A ground-state bootstrap for a spin-½ chain with XIX, YY and Z terms

Each site n ∈ ℤ has a spin ½, with Pauli matrices Xₙ, Yₙ, Zₙ, and

H = Σₙ [−XₙXₙ₊₂ + 1.5 YₙYₙ₊₁ + Zₙ].

Without a trial state, bound ⟨Zₙ⟩ and the energy per site, e, in every translation-invariant ground state.

Bounds are rounded outwards (lower ones down, upper ones up). Widths and percentages come from the printed bounds.

A ground state is stationary and no local operator A can lower its energy, so ⟨[H, A]⟩ = 0 and ⟨A†[H, A]⟩ ≥ 0. Here

[H, Xₙ] = 2i(Yₙ − 1.5Yₙ₋₁Zₙ − 1.5ZₙYₙ₊₁),
[H, Yₙ] = 2i(−Xₙ − Xₙ₋₂Zₙ − ZₙXₙ₊₂),
[H, Zₙ] = 2i(1.5Yₙ₋₁Xₙ + 1.5XₙYₙ₊₁ + Xₙ₋₂Yₙ + YₙXₙ₊₂).

A semidefinite program over locally translation-invariant density matrices on four spins gives only ⟨Zₙ⟩ ≥ −1. Each line adds one equation, or the real part of one inequality, rescaled and with its strings translated to the origin. It was picked for its gain and brevity, from up to 12 violated ones tried at that step. Its value at the previous optimum and the program's new bound follow. Any last steps that gained almost nothing are left out.
- A = X₁Y₂: ⟨3Z₁ + 2X₁X₂ − 2Y₁Y₂ + 2X₁X₂Z₃ + 3Y₁Z₂Y₃ + 2X₁Z₂X₄⟩ = 0 (was −3.00), and now ⟨Zₙ⟩ ≥ −0.828.

Starting afresh from ⟨Zₙ⟩ ≤ 1:
- A = 2X₁X₂ − iY₁X₂ − 2Y₁Y₂: ⟨34Z₁ + 15Y₁Y₂ + 8Z₁Z₂ − 18X₁X₃ − 4X₁Z₂X₃ + 6Z₁Y₂Y₃ − 4X₁X₃Z₄⟩ ≤ −8 (was 42.00), and now ⟨Zₙ⟩ ≤ 0.470.
- A = Y₁ − 2iX₂ − Y₂: ⟨9Z₁ − 2X₁X₂ + 10Y₁Y₂ − 4X₁X₃ + 3Y₁Z₂Y₃ − 2Z₁X₂X₃ − 2X₁Z₃X₄⟩ ≤ −4 (was 1.95), and now ⟨Zₙ⟩ ≤ 0.392.
- A = 2X₂ − iY₂ + iY₁Z₂: ⟨15Z₁ + 2X₁X₂ + 32Y₁Y₂ − 12X₁X₃ + 12Y₁Y₃ + 3Y₁Z₂Y₃ + 2Z₁X₂X₃ + 2X₁Z₃X₄⟩ ≤ −20 (was −10.44), and now ⟨Zₙ⟩ ≤ 0.240.
- A = 2X₂ − 2iY₂ − X₁Z₂: ⟨12Z₁ − 2X₁X₂ + 17Y₁Y₂ − 10X₁X₃ − 4X₁X₄ − 2X₁X₂Z₃ − 3Y₁Z₂Y₃ − 2X₁Z₂X₄⟩ ≤ −8 (was −6.47), and now ⟨Zₙ⟩ ≤ 0.234.

Starting afresh from e ≤ 2.017:
- A = Z₁ − 2iX₁Y₂: ⟨8Z₁ + 15Y₁Y₂ − 10X₁X₃ + 6Y₁Y₃⟩ ≤ −6 (was 24.63), and now e ≤ 0.020.
- A = 2X₁X₂ + Z₁Z₂: ⟨8Z₁ + 15Y₁Y₂ − 4X₁X₃ − 12Y₁Y₃⟩ ≤ 0 (was 12.48), and now e ≤ −0.359.
- A = X₁X₂ − iY₁X₂ − 2Y₁Y₂: ⟨20Z₁ + 6Y₁Y₂ + 6Z₁Z₂ − 18X₁X₃ − 4X₁Z₂X₃ + 3Z₁Y₂Y₃ − 4X₁X₃Z₄⟩ ≤ −6 (was 3.18), and now e ≤ −0.379.

The state may be averaged over complex conjugation and over the Pauli strings that commute with H, which settles many equations. With the remaining ones that fit the window (for single strings A within it), and the inequalities of all A on k adjacent spins, the bounds are as follows. Widths are those of e, relative to the estimate |e| ≈ 1.76075 from the trial state below.

spins | k | equations | ⟨Zₙ⟩ | e | width / |e| | time
3 | 1 | 0 | −1 to 0.468 | −2.028 to −0.999 | 58% | 0.07 s
4 | 2 | 2 | −0.826 to 0.087 | −1.894 to −1.113 | 44% | 0.1 s
5 | 3 | 12 | −0.689 to −0.188 | −1.808 to −1.376 | 25% | 0.6 s
6 | 3 | 56 | −0.677 to −0.234 | −1.808 to −1.401 | 23% | 8 s

A matrix-product state of bond dimension 32 has ⟨Zₙ⟩ = −0.3524 and proves e ≤ −1.76075. On six spins:

conditions | ⟨Zₙ⟩
equations only | −0.716 to 0.608
equations, k = 1 | −0.716 to 0.248
equations, k = 2 | −0.716 to −0.127
equations, k = 3 | −0.677 to −0.234
e ≤ −1.76075 only | −0.521 to −0.187
equations, k = 3, e ≤ −1.76075 | −0.402 to −0.293

The interval from commutators, of width 0.443, is 1.3 times wider than the one from the trial energy, of width 0.334. On six spins positivity alone gives e ≥ −1.808, and commutators add nothing to these digits. Without a trial state, the best bounds are −0.677 ≤ ⟨Zₙ⟩ ≤ −0.234 and −1.808 ≤ e ≤ −1.401. They come from the first table's row for six spins. The programs' certificates are not printed.